The spectral gap from a supersymmetric partner

(a) On the line let W = (1/2) tanh³x + (1/2) tanh²x + 4 tanh x and H₋ = −d²/dx² + W² − W′. Its gap Δ is the slowest relaxation rate of the diffusion dX = −2W(X)dt + √2·dB. Bound Δ.
(b) As in (a), with W = tanh³x + (1/2) tanh²x + 4 tanh x.

Bounds are rounded outwards (lower ones down, upper ones up). Percentages come from the rounded numbers as printed.

(a) With Q = d/dx + W, H₋ = Q†Q annihilates the normalizable exp(−∫W). QQ† has the same spectrum without that zero, so Δ is the lowest level of H = QQ† = −d²/dx² + V, with V = W² + W′. Put t = tanh x ∈ (−1, 1), so that t′ = 1 − t² and V = t⁶/4 + t⁵/2 + 11t⁴/4 + 3t³ + 27t²/2 + t + 4, which tends to 16 on the left and 25 on the right.

The Bakry–Émery bound Δ ≥ inf 2W′ says nothing, as 2W′ = −3t⁴ − 2t³ − 5t² + 2t + 8 gets down to 0.

For real w(x), integrating ‖ψ′ + wψ‖² by parts gives H = A†A + U, with A = d/dx + w and U = V + w′ − w². As A†A ≥ 0, Δ ≥ inf U, and a number lies under U if the difference can be written with no negative term.

With w = at, U = t⁶/4 + t⁵/2 + 11t⁴/4 + 3t³ + (−a² − a + 27/2)t² + t + a + 4, and inf U is largest near a = 2.89. For w = 11t/4,
  w′ = 11/4 − 11t²/4 and w² = 121t²/16
  U = t⁶/4 + t⁵/2 + 11t⁴/4 + 3t³ + 51t²/16 + t + 27/4
  U − 53/8 = (1/4)t⁴(t + 1)² + 2(t + 1/4)² + (5/2)t²(t + 3/5)² + 23t²/80 ≥ 0
so Δ ≥ 53/8 = 6.625.

With w = bt + a, U = t⁶/4 + t⁵/2 + 11t⁴/4 + 3t³ + (−b² − b + 27/2)t² + (1 − 2ab)t − a² + b + 4, and inf U is largest near a = 0.206 and b = 3.16. For w = 63t/20 + 1/5,
  w′ = 63/20 − 63t²/20 and w² = 3969t²/400 + 63t/50 + 1/25
  U = t⁶/4 + t⁵/2 + 11t⁴/4 + 3t³ + 171t²/400 − 13t/50 + 711/100
  U − 106/15 = (1/4)t⁴(t + 1)² + (5/2)(t² + 3t/5 − 1/10)² + (11/400)(t + 8/11)² + 1/264 ≥ 0
so Δ ≥ 106/15 > 7.0666.

No orthogonality is needed for an upper bound on the partner. Take ψ = φ = e^(−x/3) (sech x)^(10/3), so that ψ′/φ = −10t/3 − 1/3. Averaging over the normalized φ², (n + 20/3)⟨tⁿ⁺¹⟩ = n⟨tⁿ⁻¹⟩ − (2/3)⟨tⁿ⟩, so ⟨t⟩ = −1/10, ⟨t²⟩ = 16/115, ⟨t³⟩ = −101/2990, ⟨t⁴⟩ = 1973/43355, ⟨t⁵⟩ = −269/17342 and ⟨t⁶⟩ = 68/3335. Then
  kinetic = ⟨100t²/9 + 20t/9 + 1/9⟩ = 320/207 − 2/9 + 1/9 = 33/23
  potential = ⟨t⁶/4 + t⁵/2 + 11t⁴/4 + 3t³ + 27t²/2 + t + 4⟩ = 17/3335 − 269/34684 + 21703/173420 − 303/2990 + 216/115 − 1/10 + 4 = 502867/86710
and Δ ≤ 33/23 + 502867/86710 < 7.2342.

So 7.0666 ≤ Δ ≤ 7.2342, a gap of 2.3% of Δ itself. Numerically (uncertified) Δ ≈ 7.23054. On the same scale the lower bounds 6.6250 and 7.0666 miss it by 8.4% and 2.3%, and the upper by 0.051%.

(b) Put t = tanh x ∈ (−1, 1), so that t′ = 1 − t² and V = t⁶ + t⁵ + 21t⁴/4 + 3t³ + 15t² + t + 4, which tends to 81/4 on the left and 121/4 on the right.

The Bakry–Émery bound Δ ≥ inf 2W′ says nothing, as 2W′ = −6t⁴ − 2t³ − 2t² + 2t + 8 gets down to 0.

With w = at, U = t⁶ + t⁵ + 21t⁴/4 + 3t³ + (−a² − a + 15)t² + t + a + 4, and inf U is largest near a = 3.19. For w = 3t,
  w′ = 3 − 3t² and w² = 9t²
  U = t⁶ + t⁵ + 21t⁴/4 + 3t³ + 3t² + t + 7
  U − 55/8 = t⁶ + t⁵ + 21t⁴/4 + 3t³ + 3t² + t + 1/8 = t⁴(t + 1/2)² + 2(t + 1/4)² + 5t²(t + 3/10)² + 11t²/20 ≥ 0
so Δ ≥ 55/8 = 6.875.

With w = bt + a, U = t⁶ + t⁵ + 21t⁴/4 + 3t³ + (−b² − b + 15)t² + (1 − 2ab)t − a² + b + 4, and inf U is largest near a = 0.192 and b = 3.49. For w = 7t/2 + 1/5,
  w′ = 7/2 − 7t²/2 and w² = 49t²/4 + 7t/5 + 1/25
  U = t⁶ + t⁵ + 21t⁴/4 + 3t³ − 3t²/4 − 2t/5 + 373/50
  U − 59/8 = t⁴(t + 1/2)² + 5(t² + 3t/10 − 1/8)² + (1/20)(t − 1/4)² + 3/800 ≥ 0
so Δ ≥ 59/8 = 7.375.

Take ψ = φ = e^(−x/4) (sech x)^(15/4), so that ψ′/φ = −15t/4 − 1/4. Averaging over the normalized φ², (n + 15/2)⟨tⁿ⁺¹⟩ = n⟨tⁿ⁻¹⟩ − (1/2)⟨tⁿ⟩, so ⟨t⟩ = −1/15, ⟨t²⟩ = 31/255, ⟨t³⟩ = −33/1615, ⟨t⁴⟩ = 173/4845, ⟨t⁵⟩ = −193/22287 and ⟨t⁶⟩ = 143/9775. Then
  kinetic = ⟨225t²/16 + 15t/8 + 1/16⟩ = 465/272 − 1/8 + 1/16 = 28/17
  potential = ⟨t⁶ + t⁵ + 21t⁴/4 + 3t³ + 15t² + t + 4⟩ = 143/9775 − 193/22287 + 1211/6460 − 99/1615 + 31/17 − 1/15 + 4 = 257349/43700
and Δ ≤ 28/17 + 257349/43700 < 7.5361.

So 7.3750 ≤ Δ ≤ 7.5361, a gap of 2.1% of Δ itself. Numerically (uncertified) Δ ≈ 7.53278. On the same scale the lower bounds 6.8750 and 7.3750 miss it by 8.7% and 2.1%, and the upper by 0.044%.